Classical spins with Kitaev, Dzyaloshinskii–Moriya and single-ion terms on the triangular lattice, with J₁, K₁, D₁ and A

The infinite triangular lattice consists of the integer points (x, y), with metric R² = x² + xy + y². Each site has a classical unit vector S in three dimensions, and each pair of class 1 has the energy J₁ S·S′ + K₁ S_γS′_γ + D₁ n·(S×S′). For the separation (x, y) from S to S′, n is the shortest integer vector along (x + y, −x, −y), and γ is the axis on which n vanishes. Each site adds A(S_x + S_y + S_z)².

class | R² | example | pairs per site
1 | 1 | (0,0) to (1,0) | 3

Bound the ground-state energy per site, E₀, for (J₁, K₁, D₁, A) = (5, 6, 1, −3), (−3, −1, 1, 2), (−1, 2, 6, −2) and (−1, 5, 3, 2).

Decimal bounds, including those on singular values, are rounded outwards (lower ones down, upper ones up). Gaps come from the printed bounds.

The Luttinger–Tisza method relaxes |S| = 1 on every site to ⟨|S|²⟩ = 1 on average. The energy is then a quadratic form in Fourier modes, so E₀ ≥ min λ(k), where λ is the lowest eigenvalue of Λ = ½ Σ M e^(ik·r), summed over the separations r, with M the matrix of a bond S·MS′ (and twice the single-ion matrix at r = 0). Here k·r = ux + vy. The nonzero upper entries are
Λ(x,x) = J₁(cos u + cos(u−v) + cos v) + K₁ cos(u−v) + A
Λ(x,y) = D₁(i sin(u−v) − i sin v) + A
Λ(x,z) = D₁(i sin u + i sin(u−v)) + A
Λ(y,y) = J₁(cos u + cos(u−v) + cos v) + K₁ cos v + A
Λ(y,z) = D₁(i sin u + i sin v) + A
Λ(z,z) = J₁(cos u + cos(u−v) + cos v) + K₁ cos u + A

Symmetric points of the zone, with some exact eigenvalues, are:
k₁ = (0°, 0°): 3J₁ + K₁ (×2), 3J₁ + K₁ + 3A
k₂ = (180°, 0°): −J₁ − K₁, and two more
k₃ = (−120°, 120°): (−3J₁ − K₁)/2 (×2), (6A − 3J₁ − K₁)/2

For (5, 6, 1, −3), the largest singular value of M is at most 11.125 in class 1, and the single-ion term is at least −9, so term by term E₀ ≥ −3·11.125 − 9 ≥ −42.38.
In floating point, λ = 12, −18.1168, −39/2 at the symmetric points. The least found is −39/2, at k₃. A grid of N steps along each reciprocal period misses at most B(2π/N)²/8, where B sums bounds on Λ's second derivatives in those phases. With B = 38, the grids N = 8, 64, 8192 (refined only where needed, in interval arithmetic) have the least λ = −19.2857, −19.4955, −19.5000, and so prove E₀ ≥ −22.3, −19.542, −19.5001.
Collinear spins with periods (1,0), (−1,2), pointing along [1368,1368,509] at (0,0); [−1368,−1368,−509] at (0,1), have energies per site, coupling by coupling, of (−5, −5.2231, 0, −7.8937) and E ≤ −18.1168. So −19.5001 ≤ E₀ ≤ −18.1168. Relative to the size of the upper bound, the gaps were 134% (terms) and 7.6% (Luttinger–Tisza).

For (−3, −1, 1, 2), the largest singular value of M is at most 4.275 in class 1, and the single-ion term is at least 0, so term by term E₀ ≥ −3·4.275 ≥ −12.83.
Here λ = −10, 2.5359, 5 at the symmetric points. The least found is −10, at k₁. With B = 20, the grids N = 8, 64, 8192 each have the least λ = −10, and so prove E₀ ≥ −11.6, −10.025, −10.0001.
Parallel spins along (1,0,−1) have energies (−9, −1, 0, 0) and E = −10. So −10.0001 ≤ E₀ ≤ −10. The gaps were 28% (terms) and 0.0010% (Luttinger–Tisza, all from the grid and rounding).

For (−1, 2, 6, −2), the largest singular value of M is at most 9.486 in class 1, and the single-ion term is at least −6, so term by term E₀ ≥ −3·9.486 − 6 ≥ −34.46.
Here λ = −7, −6.1231, −11/2 at the symmetric points. The least found is −18.8029, at k = (52.4°, −52.4°). With B = 40, the grids N = 8, 64, 8192 have the least λ = −18.6312, −18.7950, −18.8029, and so prove E₀ ≥ −21.8, −18.844, −18.8030. The eigenvector there is elliptical, with axis ratio 0.83.
Coplanar spins, optimized in the 34-site cell with periods (1,1), (17,−17) (directions not listed), have energies (−0.92453, 0.33084, −14.77045, −3.33608) and E ≤ −18.7002. So −18.8030 ≤ E₀ ≤ −18.7002. The gaps were 84% (terms) and 0.55% (Luttinger–Tisza).

For (−1, 5, 3, 2), the largest singular value of M is 7 in class 1, and the single-ion term is at least 0, so term by term E₀ ≥ −3·7 = −21.
Here λ = 2, −4, −1 at the symmetric points. The least found is −6.2689, at k = (115°, 0°). With B = 28, the grids N = 8, 64, 8192 have the least λ = −6.2191, −6.2680, −6.26886, and so prove E₀ ≥ −8.4, −6.302, −6.2689, in 0.1 s. The eigenvector there is elliptical, with axis ratio 0.64.
Noncoplanar spins, optimized in the 8-site cell with periods (3,−2), (1,2) (directions not listed), have energies (0, −2.21917, −5.55464, 1.55472) and E ≤ −6.2190. So −6.2689 ≤ E₀ ≤ −6.2190. The gaps were 238% (terms) and 0.80% (Luttinger–Tisza).